The mixture A₃B₂C in a three-dimensional trap, with Gaussian forces

Three bosons A of mass 6, two bosons B of mass 1 and one particle C of mass 2 move in ℝ³, each with p²/2m + ½mx² (ħ = ω = 1). A pair at distance r has V = −0.5 exp(−r²) for AA, V = −exp(−r²) for AB, V = exp(−r²) for AC, V = 0.5 exp(−r²) for BB and V = 0.5 exp(−r²) for BC. E is the ground-state energy.

Bounds, including those on the pairs' levels, are rounded outwards (lower ones down, upper ones up). The gap and percentages come from the printed numbers.

The total mass is 18 + 2 + 2 = 22. Post's identity makes H − 3/2 a sum of pair terms ½wp² + ½kr² + V, with k = mm′/22 and w = (m + m′)²/(22mm′). Bazley's projection certifies their levels.
pair | number | k | w | √(wk) | first order | level ≥
AA | 3 | 18/11 | 2/11 | 0.54545 | 0.8182 − 0.3248 | 0.4846
AB | 6 | 3/11 | 49/132 | 0.3182 | 0.4773 − 0.3136 | 0.0827
AC | 3 | 6/11 | 8/33 | 0.36364 | 0.5455 + 0.4648 | 0.9265
BB | 1 | 1/22 | 2/11 | 0.09091 | 0.1364 + 0.0962 | 0.1971
BC | 2 | 1/11 | 9/44 | 0.13636 | 0.2045 + 0.1265 | 0.2958
So E ≥ 1.5 + 3 × 0.4846 + 6 × 0.0827 + 3 × 0.9265 + 0.1971 + 2 × 0.2958 = 7.0182.

The internal kinetic energy of A₃ and B₂ can be reshared, since any normalized mix of pᵢ − P/N, pⱼ − P′/N′ and two species' relative momentum is conjugate to r, with P and P′ their total momenta. A share s from N bosons of total mass M gives like pairs w = 4s/M, and n unlike pairs √w = Σ√(s(N − 1)²/Mn) + √((M + M′)²/22MM′n). A gives 0.79 (was 9/11) to AA, 0.183 (was 1/11) to AB and 0.027 (was 1/11) to AC; B gives 0.959 (was 9/11) to AB, 0.022 (was 1/11) to BB and 0.019 (was 1/11) to BC (0.66 s to optimize).
pair | w, rounded down | √(wk) | first order | level ≥
AA | 0.79 × 2/9 ≥ 0.17555 | 0.5360 | 0.8040 − 0.3269 | 0.4682
AB | [√(0.183 × 1/27) + √(0.959 × 1/12) + √(25/297)]² ≥ 0.42922 | 0.3421 | 0.5132 − 0.2954 | 0.1435
AC | [√(0.027 × 2/27) + √(50/297)]² ≥ 0.20704 | 0.33605 | 0.5041 + 0.4867 | 0.8997
BB | 0.022 × 2 ≥ 0.044000 | 0.04472 | 0.0671 + 0.1789 | 0.1455
BC | [√(0.019 × 1/4) + √(1/11)]² ≥ 0.13721 | 0.11169 | 0.1675 + 0.1503 | 0.2692
Now E ≥ 1.5 + 3 × 0.4682 + 6 × 0.1435 + 3 × 0.8997 + 0.1455 + 2 × 0.2692 = 7.1486.

From above take exp(−½Σar²), with a = 1.9 for AA, 0.46 for AB, 0.33 for AC, 0.013 for BB and 0.038 for BC. A pair has ⟨r²⟩ = (3/2)R and ⟨exp(−r²)⟩ = (1 + R)^(−3/2), where R is its resistance in a network of conductances a. Modes within A have stiffness 3 × 1.9 + 2 × 0.46 + 1 × 0.33 = 6.95 and within B have stiffness 3 × 0.46 + 2 × 0.013 + 1 × 0.038 = 1.444. Energies are rounded up.
pair | R | (3/4)a(1/m + 1/m′) | (3/4)kR | ⟨V⟩ | all such pairs
AA | 2/6.95 ≈ 0.28777 | 0.4750 | 0.3532 | −0.3421 | 1.4583
AB | (2/3)/6.95 + (1/2)/1.444 + 1/2.8306 ≈ 0.7955 | 0.4025 | 0.1628 | −0.4156 | 0.8982
AC | (2/3)/6.95 + 1/1.064 ≈ 1.0358 | 0.1650 | 0.4238 | 0.3443 | 2.7993
BB | 2/1.444 ≈ 1.385 | 0.0195 | 0.0473 | 0.1358 | 0.2026
BC | (1/2)/1.444 + 1/0.8046 ≈ 1.589 | 0.0428 | 0.1084 | 0.1201 | 0.5426
With the centre of mass, E ≤ 7.4010.

So 7.1486 ≤ E ≤ 7.4010. The gap 0.2524 is 5.1% of the trial state's Σ|⟨V⟩| = 4.93, and resharing closed 34% of Post's. Gaussians of the unrounded widths overshoot the reshared levels by totals of 0.0013 for AA, 0.0503 for AB, 0.0550 for AC, 0.0614 for BB and 0.0481 for BC, leaving 0.0363 for the trial state's extra kinetic energy and rounding. Attraction wins, as E is below the free 9.

Changing only AB gives:
V for AB | A's share to AB | Post | reshared | upper
exp(−r²) | 0.039 | 10.813 | 10.859 | 11.083
−0.5 exp(−r²) | 0.122 | 8.320 | 8.382 | 8.557
−2 exp(−r²) | 0.317 | 3.856 | 4.222 | 4.609